Stability against breakup of charges (−2, −2, −1, +5) of masses (2, 2, 1.5, 1)

Four point charges move in continuous three-dimensional space, with H = Σ pᵢ²/2mᵢ + Σᵢ<ⱼ qᵢqⱼ/rᵢⱼ and ħ = 1. Particles 1 to 4 have charges −2, −2, −1, +5 and masses 2, 2, 1.5, 1. E is the bottom of the spectrum, at zero total momentum, with identical particles symmetric in space. Labels such as 14 name groups of particles. Is there a bound state, and by how much?

All bounds are rounded outwards (lower ones down, upper ones up). Percentages come from the printed numbers and, except the first trial function's, are rounded down.

By the HVZ theorem the continuum starts at the lowest breakup into two fragments. A trial energy proves binding only against lower bounds on those. A fragment with no attraction counts as 0, and a pair with attraction −g/r and ν = 1/mᵢ + 1/mⱼ has −g²/(2ν). Triples are bounded below by a verified local energy (Barta) or by their pairs. Upper bounds come from Gaussians or from their own breakups. Rounded outwards:
14, 24: g = 10, ν = 1.5, energy [−33.334, −33.333]
34: g = 5, ν = 5/3, energy −7.5
124: [−54.509, −54.419], at least 63% below its pair 14
134, 234: [−37.655, −37.580], at least 12% below its pair 14

The breakups, up to symmetry, are:
fragments | their charges | energy
124 + 3 | +1, −1 | [−54.509, −54.419]
134 + 2 | +2, −2 | [−37.655, −37.580]
13 + 24 | −3, +3 | [−33.334, −33.333]
12 + 34 | −4, +4 | −7.5
123 + 4 | −5, +5 | 0
The lowest is 124 + 3. If the lowest breakup has oppositely charged fragments, their 1/r tail binds them. Here every breakup is of that type. So the system is bound whatever a trial function gives.

A first trial function is exp(−Σ aᵢⱼrᵢⱼ²), with a₁₄ = a₂₄ = 9.3, a₃₄ = 0.12 and the rest zero. Its kinetic energy is (3/2)Σaν ≈ (3/2)(2 × 9.3 × 1.5 + 0.12 × 5/3) ≈ 42.2. Each ⟨1/r⟩ is √(8/(πΩ)), where Ω is the pair's resistance in a network of conductances aᵢⱼ: Ω₁₂ = 0.2151, Ω₁₃ = Ω₂₃ = 8.441, Ω₁₄ = Ω₂₄ = 0.1075, Ω₃₄ = 8.333. The potential energy is 4 × 3.441 + 4 × 0.5493 − 20 × 4.867 − 5 × 0.5528 ≈ −84.1. The total, about −41.9, is 23% short of −54.509.

Sums of such Gaussians, symmetrized and with every aᵢⱼ locally optimized as a random search adds terms, under a growing cap on their widths, give in ball arithmetic the upper bounds U. Margins are relative, and rounded down.
Gaussians | U | margin below −54.509 | below −54.419 (no proof) | seconds
1 | −48.9 | −10.3% | −10.2% | 0.03
3 | −54.3 | −0.384% | −0.219% | 0.1
8 | −54.8 | 0.533% | 0.700% | 0.4
20 | −55.061 | 1.01% | 1.17% | 1.2
60 | −55.103 | 1.08% | 1.25% | 2.8
200 | −55.105 | 1.09% | 1.26% | 12

U first passes −54.509 with eight Gaussians. The system is bound, by at least 0.596. A separate splitting of H into triples gives E ≥ −55.85, so the binding energy is at most 1.44.

In the last trial state (⟨1/r⟩ is rounded so as to raise the energy, and ⟨r⟩ is uncertified):
pairs | qᵢqⱼ | ⟨1/r⟩ | ⟨r⟩ | ⟨r⟩ of the pair alone
12 | +4 | 4.2085 | 0.309 | –
13, 23 | +2 | 1.3184 | 1.13 | –
14, 24 | −10 | 6.2673 | 0.241 | 0.225
34 | −5 | 1.3942 | 1.12 | 0.500